Delsarte–Yudin and Cohn–Woo three-point bounds for 7 particles on the sphere S² with the Gaussian core exp(−2.5r²)

N = 7 classical particles lie on the unit sphere in ℝ³, and r is the chord between two. The energy E sums exp(−2.5r²) over all 21 pairs, and E₀ is its minimum.

Bounds are rounded outwards (lower ones down, upper ones up). The percentages that pairs and triples leave or close come from the printed bounds, and shares of the slack are rounded so that they add up.

With t = x·y = 1 − r²/2, a pair has f(t) = exp(5t − 5). The zonal polynomials of S² are P₁ = t, P₂ = (3t² − 1)/2, P₃ = (5t³ − 3t)/2, P₄ = (35t⁴ − 30t² + 3)/8, … By the addition theorem, each structure factor S_k = 1 + (2/7) Σ_pairs P_k(t) is a sum of squares. For h = Σ c_k P_k,
E = 24.5 c₀ − 3.5 h(1) + Σ_pairs (f − h) + 3.5 Σ_(k≥1) c_k S_k,
so E₀ ≥ 24.5 c₀ − 3.5 h(1) if h ≤ f and c₁, c₂, … ≥ 0.

Where should h touch f? The uniform moments are ⟨t^j⟩ = 0, 1/3, 0, 1/5, … If S₁ to S_m vanished, a particle's 6 partners would have Σ t^j = 7⟨t^j⟩ − 1 = −1, 4/3, −1, 2/5, … up to j = m. Rule m, the Gauss or Radau quadrature for these sums, puts w partners at each root t of a polynomial. As f's derivatives are nonnegative, its Hermite interpolant there is an h ≤ f. Each has c_k ≥ 0, and proves E₀ ≥ 3.5 Σ w f. The last column is the rule's own 1 + Σ w P_(m+1)(t), which no real configuration can make negative. All entries are calculated from the unrounded t and w.
m | polynomial | t (w) | f(t) | lower bound | S_(m+1)
1 | 6t + 1 | −1/6 (6) | 0.002928 | 0.061 | −1.8
2 | (t + 1)(15t − 1) | −1 (1.31), 1/15 (4.69) | 4.540×10⁻⁵, 0.009404 | 0.1544 | −0.78
3 | 9t² + 6t − 1 | −0.805 (1.94), 0.138 (4.06) | 0.0001205, 0.01344 | 0.1918 | 1.8
At m = 4, the rule has a root outside (−1, 1). Rule 3 has S₅ = 2.7, S₆ = −0.56, S₇ = 0.48, S₈ = 1.3, S₉ = 1.7. Imposing S_k ≥ 0 up to k = 16 gives 0.1941.

For an explicit h of degree 3, round the nodes to −0.8, −0.8, 0.1, 0.1 (doubled where h is tangent). Calculated unrounded and shown to 5 decimals, f's divided differences are
order 0: 0.00012, 0.00012, 0.01111, 0.01111
order 1: 0.00062, 0.01221, 0.05554
order 2: 0.01288, 0.04815
order 3: 0.0392
h = 0.00012 + 0.00062(t + 0.8) + 0.01288(t + 0.8)² + 0.0392(t + 0.8)²(t − 0.1)
= 0.00635 + 0.04003t + 0.07167t² + 0.0392t³
= 0.03024 + 0.06355 P₁ + 0.04778 P₂ + 0.01568 P₃.
Here f − h = (t + 0.8)²(t − 0.1)² f⁽⁴⁾(ξ)/24 ≥ 0, h(1) = 0.15725 and E₀ ≥ 0.190.

Could real particles follow rule 3? Call its shells A, B. The polynomials ℓ_a = Σ ℓ_ak P_k that are 1 on shell a and 0 on the others are 0.1464 − 1.0607 P₁, 0.8536 + 1.0607 P₁. Sums of their products would be uniform averages, so a pair in shell c, at t, would carry 7 Σ ℓ_ak ℓ_bk P_k(t)/n_k − ℓ_a(1)δ_bc − ℓ_b(1)δ_ac triangles with the other sides a and b, where n_k = 1, 3 counts harmonics. The table uses the unrounded t and ℓ.
ab on c | Gram determinant | count
AA on A | −1.985 | −0.134
AB on A | −0.135 | 1.073
BB on A | 0.284 | 2.987
AA on B | −0.135 | 0.513
AB on B | 0.284 | 1.427
BB on B | 0.948 | 1.634
The count is negative for AA on A. The count is positive, although a negative determinant forbids the triangle, for AB on A and AA on B. About one particle, each of its B partners would see others at azimuthal cosines −0.84 (×1.427), 0.121 (×1.634), so (from the unrounded values) their structure factors on S¹ would start 0, 0, 0.63, 1.5, 3.31, −1.58, first negative at k = 6.

For three distinct particles x, y, z let u = x·y, v = x·z, p = y·z − uv and q = (1 − u²)(1 − v²). The zonal polynomials of the azimuths about x become Q₀ = 1, Q₁ = p, Q₂ = 2p² − q, Q₃ = 4p³ − 3pq, Q₄ = 8p⁴ − 8p²q + q², Q₅ = 16p⁵ − 20p³q + 5pq², … Averaged over triples, M_k[i, j] = 5⟨u^i v^j Q_k⟩ + ⟨u^(i+j) (1 − u²)^k⟩ is positive semidefinite, by the same addition theorem, and the Gram determinant requires q ≥ p². A semidefinite program adds this up to total degree D, and interval arithmetic verifies its bound.
D | moments | nearest shells t (w) with w > 0.06, uncertified | lower bound | seconds
6 | 22 | −1 (0.3), −0.75 (1.7), −0.05 (1), 0.2 (3) | 0.2083 | 0.1
8 | 40 | −0.99 (0.2), −0.82 (1.4), −0.26 (1.1), 0.15 (2.4), 0.3 (0.9) | 0.22110 | 0.2
10 | 66 | −1 (0.3), −0.82 (1.2), −0.47 (0.7), −0.02 (1.4), 0.24 (2.4) | 0.22341 | 0.8
12 | 101 | …, −0.86 (0.8), −0.69 (0.8), −0.33 (0.6), 0.03 (1.5), 0.25 (2.2) | 0.22407 | 0.9
14 | 146 | …, −0.72 (0.8), −0.43 (0.5), −0.07 (1), 0.16 (1.6), 0.27 (1.3) | 0.22456 | 3.2
16 | 203 | …, −0.81 (1), −0.57 (0.6), −0.24 (0.6), 0.09 (1.7), 0.26 (1.7) | 0.224754 | 10
At D = 14 and 16 the partners aren't all resolved into sharp shells. Each t is a group's mean, and the rms spread about the means is 0.03 and 0.06.

The best of 1000 numerical descents has, numerically, the point group C2 and 4 kinds of site (2 + 2 + 2 + 1). Its pairs lie at t = −0.992 (×1), −0.850 (×1), −0.806 (×2), −0.729 (×2), −0.261 (×2), −0.082 (×2), 0.063 (×2), 0.117 (×2), 0.160 (×2), 0.273 (×2), 0.288 (×2), 0.299 (×1), where f = 4.724×10⁻⁵, 9.588×10⁻⁵, 0.0001198, 0.0001763, 0.001826, 0.004468, 0.009231, 0.01207, 0.01497, 0.02644, 0.02844, 0.03002 (at the unrounded t). Its verified energy gives 0.224754 ≤ E₀ ≤ 0.225651. Pairs alone leave 14% of the upper bound. Triples close 45.0% of that at D = 6, 85.6% at D = 8, 92.9% at D = 10, 95.0% at D = 12, 96.5% at D = 14 and 97.2% at D = 16, leaving 0.40%.

At D = 8 the gain over pairs (uncertified) falls to 43% without M₁, 68% without M₂ and 72% without M₃. It stays above 95% without any one of q ≥ p², M₀ and M₄. At D = 16, S₁ to S₇ are 0.0013, 0.014, 0.16, 1.8, 1.9, 0.56, 0.39 in the relaxed optimum and 0.00053, 0.018, 0.13, 1.9, 1.8, 0.40, 0.55 in the trial. On the trial, the certificate's slack comes from penalized triangles (36%), M₂ (23%), M₆ (13%), M₃ (10%), M₁ (8%) and smaller terms (10%).